5 fermions (3 up, 2 down) with Coulomb, linear and harmonic forces in 2D

In the 2D continuum (ħ = 1), 5 fermions (3 up, 2 down) have H = Σ pᵢ²/2 + Σ (−2/rᵢⱼ + rᵢⱼ + rᵢⱼ²/4), with 10 pairs. Bound the lowest energy E at zero total momentum.

Final and intermediate bounds are rounded outwards (lower ones down, upper ones up), with their coefficients rounded in the safe direction. Gaps come from the printed numbers.

1. Hall and Post's identity. At zero total momentum Σ pᵢ² = Σ (pᵢ − pⱼ)²/5, so H is 2/5 of a sum over pairs of h = −∇² − 5/r + 5r/2 + 5r²/8. Total spin at least 1/2 makes at least 3·5·3/8 + 3/8 = 6 of the 10 pairs triplets on average, and those are odd in r. Odd levels lie higher, so that least number is the worst case.

2. A Coulomb envelope. Positive powers of r are convex in 1/r, so they lie above their tangents, and −∇² − g/r ≥ −g²/(2ℓ + 1)² at angular momentum ℓ.
Touching at r = 0.1, h ≥ −∇² + 0.51875 − 5.02625/r ≥ 0.51875 − 5.02625²/1 ≥ −24.745 for even pairs.
Touching at r = 0.7, h ≥ −∇² + 4.41875 − 6.65375/r ≥ 4.41875 − 6.65375²/9 ≥ −0.501 for odd pairs.
So E ≥ 1.6(−24.745) + 2.4(−0.501) ≥ −40.80.

3. Local energies. If φu > 0 and Q = r(h − ε)(φu)/φ ≥ 0, then h ≥ ε at that angular momentum, by Barta's inequality. The polynomial u is the series solution of Q = 0, cut off and rounded down.
Even pairs are lowest at ℓ = 0.
ε = −25.4, φ = exp(−5.1r − 0.19r²): Q = −ru″ − (1 − 10.2r − 0.76r²)u′ + (0.1 + 0.15r − 1.376r² + 0.4806r³)u.
Then u = 1 + 0.1r gives Q ≥ 1.18r − 1.29r² + 0.343r³ + 0.0480r⁴ ≥ r(r − 1.5)²(0.487 + 0.0480r), term by term.
ε = −24.52, φ = exp(−5.1r − 0.19r²): Q = −ru″ − (1 − 10.2r − 0.76r²)u′ + (0.1 − 0.73r − 1.376r² + 0.4806r³)u.
Then u = 1 + 0.1r + 0.075r² gives Q ≥ 0.164r² + 0.402r³ − 0.0552r⁴ + 0.0360r⁵ ≥ 0, as 0.0552² ≤ 4·0.402·0.0360.
Odd pairs are lowest at ℓ = 1.
ε = 0.22, φ = r·exp(−2.1r − 0.31r²): Q = −ru″ − (3 − 4.2r − 1.24r²)u′ + (1.3 − 2.15r − 0.104r² + 0.2406r³)u.
Then u = 1 + 0.433r gives Q ≥ 0.001 + 0.2315r − 0.4981r² + 0.1955r³ + 0.1041r⁴ ≥ r(r − 0.79)²(0.359 + 0.1041r), term by term.
The first polynomials give E ≥ 1.6(−25.4) + 2.4·0.22 ≥ −40.12, and the last E ≥ 1.6(−24.52) + 2.4·0.22 ≥ −38.71.

4. A trial state. Fill the unit oscillator's orbitals, labelled by right and left circular quanta: (0,0) (1,0) (0,1) for spin up; (0,0) (1,0) for spin down. The pair distribution follows from the form factors ⟨a|e^(ik·r)|b⟩, quoted without e^(−x/2), where x = k²/2. Each mode contributes the Laguerre polynomial Lₙ(y) on the diagonal, and the squared modulus (m!/n!)y^(n−m)[Lₘ^(n−m)(y)]² between m < n quanta, with y = x/2. The squared form factors between different orbitals are x/2 for (0,0)(1,0), (0,0)(0,1); x²/4 for (1,0)(0,1).
The diagonal form factors sum to 5 − 3x/2, whose square is 25 − 15x + 9x²/4.
Exchange removes the sum of all squared moduli, 3 + x² (spin up) and 2 + x²/4 (spin down).
Halving the rest, Σ⟨e^(ik·rᵢⱼ)⟩ = (10 − 15x/2 + x²/2)e^(−x). By Fourier transformation, xʲe^(−x) adds to ⟨rˢ⟩ the Gaussian's value times (−s/2)(1 − s/2)…(j − 1 − s/2).
In Σ⟨1/rᵢⱼ⟩ the powers of x count as 1, 1/2, 3/4 times √(π/2), which gives (10 − 15/4 + 3/8)·√(π/2) ≥ 8.3032.
In Σ⟨rᵢⱼ⟩ the powers of x count as 1, −1/2, −1/4 times √(π/2), which gives (10 + 15/4 − 1/8)·√(π/2) ≤ 17.077.
In Σ⟨rᵢⱼ²⟩ the powers of x count as 1, −1, 0 times 2, which gives (10 + 15/2)·2 = 35.
No particle can lose a quantum, so the centre of mass is in its ground state, and the relative motion has the oscillator energy 3 + 4 = 7, half of it kinetic.

5. The upper bound. Stretching that state by t gives ⟨H⟩ ≤ 7/(2t²) − 16.606/t + 17.077t + 35t²/4. At t = 0.36, E ≤ −11.83.

Result: −38.71 ≤ E ≤ −11.83. Relative to the trial state's kinetic energy, (7/2)/0.36² ≈ 27.0, the gaps are 107% (Coulomb envelope), 105% (first polynomial) and 99.6% (last polynomial). The pair's numerical solution, which guided each ε, would give −38.49 (uncertified).

Second case. 5 fermions (3 up, 2 down) have H = Σ pᵢ²/2 + Σ (1/rᵢⱼ + 2rᵢⱼ + rᵢⱼ²/2), with 10 pairs.

1. Hall and Post's identity. At zero total momentum Σ pᵢ² = Σ (pᵢ − pⱼ)²/5, so H is 2/5 of a sum over pairs of h = −∇² + 5/(2r) + 5r + 5r²/4. Total spin at least 1/2 makes at least 3·5·3/8 + 3/8 = 6 of the 10 pairs triplets on average, and those are odd in r.

2. A Coulomb envelope.
Touching at r = 0.69, h ≥ −∇² + 8.685375 − 0.7017725/r ≥ 8.685375 − 0.7017725²/1 ≥ 8.1928 for even pairs.
Touching at r = 0.98, h ≥ −∇² + 13.4015 − 4.65498/r ≥ 13.4015 − 4.65498²/9 ≥ 10.9938 for odd pairs.
So E ≥ 1.6·8.1928 + 2.4·10.9938 ≥ 39.493.

3. Local energies.
Even pairs are lowest at ℓ = 0.
ε = 9.9, φ = exp(−r − 0.44r²): Q = −ru″ − (1 − 2r − 1.76r²)u′ + (3.5 − 9.14r + 3.24r² + 0.4756r³)u.
Then u = 1 + 3.5r gives Q ≥ 10.1r − 22.6r² + 11.8r³ + 1.66r⁴ ≥ r(r − 0.82)²(14.5 + 1.66r), term by term.
ε = 10.3, φ = exp(−1.5r − 0.44r²): Q = −ru″ − (1 − 3r − 1.76r²)u′ + (4 − 10.79r + 2.36r² + 0.4756r³)u.
Then u = 1 + 4r + 4.3r² gives Q ≥ 0.01r + 9.24r² − 21.4r³ + 12.0r⁴ + 2.04r⁵ ≥ r²(r − 0.749)²(15.05 + 2.04r), term by term.
ε = 10.58, φ = exp(−2.1r − 0.44r²): Q = −ru″ − (1 − 4.2r − 1.76r²)u′ + (4.6 − 13.23r + 1.304r² + 0.4756r³)u.
Then u = 1 + 4.6r + 6.812r² + 4.122r³ gives Q ≥ 0.002r + 11.227r³ − 21.700r⁴ + 8.6148r⁵ + 1.9604r⁶ ≥ r³(r − 0.9509)²(12.343 + 1.9604r), term by term.
Odd pairs are lowest at ℓ = 1.
ε = 12.3, φ = r·exp(−1.2r − 0.44r²): Q = −ru″ − (3 − 2.4r − 1.76r²)u′ + (6.1 − 10.22r + 2.888r² + 0.4756r³)u.
Then u = 1 + 2.03r gives Q ≥ 0.01 + 7.035r − 14.29r² + 6.338r³ + 0.9654r⁴ ≥ r(r − 0.930)²(8.133 + 0.9654r), term by term.
ε = 12.55, φ = r·exp(−1.8r − 0.44r²): Q = −ru″ − (3 − 3.6r − 1.76r²)u′ + (7.9 − 12.27r + 1.832r² + 0.4756r³)u.
Then u = 1 + 2.63r + 2.24r² gives Q ≥ 0.01 + 0.055r + 8.014r² − 14.31r³ + 5.354r⁴ + 1.065r⁵ ≥ r²(r − 1.03)²(7.547 + 1.065r), term by term.
ε = 12.66, φ = r·exp(−2.2r − 0.44r²): Q = −ru″ − (3 − 4.4r − 1.76r²)u′ + (9.1 − 13.98r + 1.128r² + 0.4756r³)u.
Then u = 1 + 3.03r + 3.36r² + 1.61r³ gives Q ≥ 0.01 + 0.045r + 0.0954r² + 4.650r³ − 8.776r⁴ + 3.414r⁵ + 0.7657r⁶ ≥ r³(r − 0.970)²(4.899 + 0.7657r), term by term.
The first polynomials give E ≥ 1.6·9.9 + 2.4·12.3 = 45.36, and the last E ≥ 1.6·10.58 + 2.4·12.66 = 47.312.

4. A trial state. Fill the unit oscillator's orbitals, labelled by right and left circular quanta: (0,0) (1,0) (0,1) for spin up; (0,0) (1,0) for spin down. The squared form factors between different orbitals are x/2 for (0,0)(1,0), (0,0)(0,1); x²/4 for (1,0)(0,1).
The diagonal form factors sum to 5 − 3x/2, whose square is 25 − 15x + 9x²/4.
Exchange removes the sum of all squared moduli, 3 + x² (spin up) and 2 + x²/4 (spin down).
Halving the rest, Σ⟨e^(ik·rᵢⱼ)⟩ = (10 − 15x/2 + x²/2)e^(−x).
In Σ⟨1/rᵢⱼ⟩ the powers of x count as 1, 1/2, 3/4 times √(π/2), which gives (10 − 15/4 + 3/8)·√(π/2) ≤ 8.3033.
In Σ⟨rᵢⱼ⟩ the powers of x count as 1, −1/2, −1/4 times √(π/2), which gives (10 + 15/4 − 1/8)·√(π/2) ≤ 17.077.
In Σ⟨rᵢⱼ²⟩ the powers of x count as 1, −1, 0 times 2, which gives (10 + 15/2)·2 = 35.
No particle can lose a quantum, so the centre of mass is in its ground state, and the relative motion has the oscillator energy 3 + 4 = 7, half of it kinetic.

5. The upper bound. Stretching that state by t gives ⟨H⟩ ≤ 7/(2t²) + 8.3033/t + 34.154t + 35t²/2. At t = 0.6, E ≤ 50.354.

Result: 47.312 ≤ E ≤ 50.354. Relative to the trial state's kinetic energy, (7/2)/0.6² ≈ 9.72, the gaps are 112% (Coulomb envelope), 51.4% (first polynomial) and 31.3% (last polynomial). The pair's numerical solution would give 47.800 (uncertified).